Delsarte–Yudin bounds for 128 axes on ℝP¹⁵ with the Riesz repulsion 1/r²

N = 128 undirected axes in ℝ¹⁶ act as classical particles. Two at an angle θ have the distance r = sin θ. The energy E sums 1/r² over all 8128 pairs, and E₀ is its minimum.

Bounds are rounded outwards (lower ones down, upper ones up). Gaps come from the printed bounds.

With t = cos²θ, a pair has f(t) = 1/(1 − t). The zonal polynomials of ℝP¹⁵ are P₁ = (16t − 1)/15, P₂ = (120t² − 36t + 1)/85, P₃ = (704t³ − 440t² + 60t − 1)/323, P₄ = (18304t⁴ − 18304t³ + 5280t² − 440t + 5)/4845, … By the addition theorem, each structure factor S_k = 1 + (1/64) Σ_pairs P_k(t) is a sum of squares. For h = Σ c_k P_k,
E = 8192 c₀ − 64 h(1) + Σ_pairs (f − h) + 64 Σ_(k≥1) c_k S_k,
so E₀ ≥ 8192 c₀ − 64 h(1) if h ≤ f and c₁, c₂, … ≥ 0.

Where should h touch f? The uniform moments are ⟨t^j⟩ = 1/16, 1/96, … If S₁ to S_m vanished, a particle's 127 partners would have Σ t^j = 128⟨t^j⟩ − 1 = 7, 1/3, … up to j = m. Rule m, the Gauss or Radau quadrature for these sums, puts w partners at each root t of a polynomial. As f's derivatives are nonnegative, its Hermite interpolant there is an h ≤ f. Each has c_k ≥ 0, and proves E₀ ≥ 64 Σ w f. The last column is the rule's own 1 + Σ w P_(m+1)(t), which no real configuration can make negative. All entries are calculated from the unrounded t and w.
m | polynomial | t (w) | f(t) | lower bound | S_(m+1)
1 | 127t − 7 | 0.055 (127) | 1.058 | 8602.13 | 0.074
At m = 2 the rule needs w = −20 at t = 0. Rule 1 has S₃ = 1.4, S₄ = 0.84, S₅ = 1.1, S₆ = 0.99, S₇ = 1.0, and nothing negative up to k = 12, so by duality those degrees add nothing.

The tangent at t = 0.05 is, to 6 decimals,
h = 1.052632 + 1.108033(t − 0.05)
= 0.99723 + 1.108033t
= 1.066482 + 1.038781 P₁.
Here f − h = (t − 0.05)² f⁽²⁾(ξ)/2 ≥ 0, h(1) = 2.105263 and E₀ ≥ 8601.8.

The best of 265 numerical descents has, numerically, 128 inequivalent sites, with t from 0 to 0.152. Its verified energy gives 8602.13 ≤ E₀ ≤ 8611.86. Random positions average 8753.2, so the correlation energy (the amount that the upper bound saves) is 141.3. Relative to the correlation energy, the gap is 6.9% at degree 1.

Of the remaining gap of 9.73, Σ (f − h) supplies 99.8% (all shares are uncertified, and from unrounded values). Here the trial's pairs are assigned to the relaxed optimum's nearest shell in t:
r | partners, relaxed | partners, trial | share of gap
0.972 | 127 | 127 | 99.8%
The S_k supply 0.2%. Forbidding P_k at degree 1 adds the last column to the relative gap. A 0 means zero within the solvers' tolerance.
k | c_k | relaxed S_k | trial S_k | share of gap | loss
1 | 1.05 | 0 | 0.00035 | 0.2% | 335%

No slack term can exceed the gap, so a ground state has every r ≥ 0.28 (by interval bounds on the last f − h; the trial's least is 0.921) and S₁ ≤ 9.73/(64c₁) ≤ 0.15.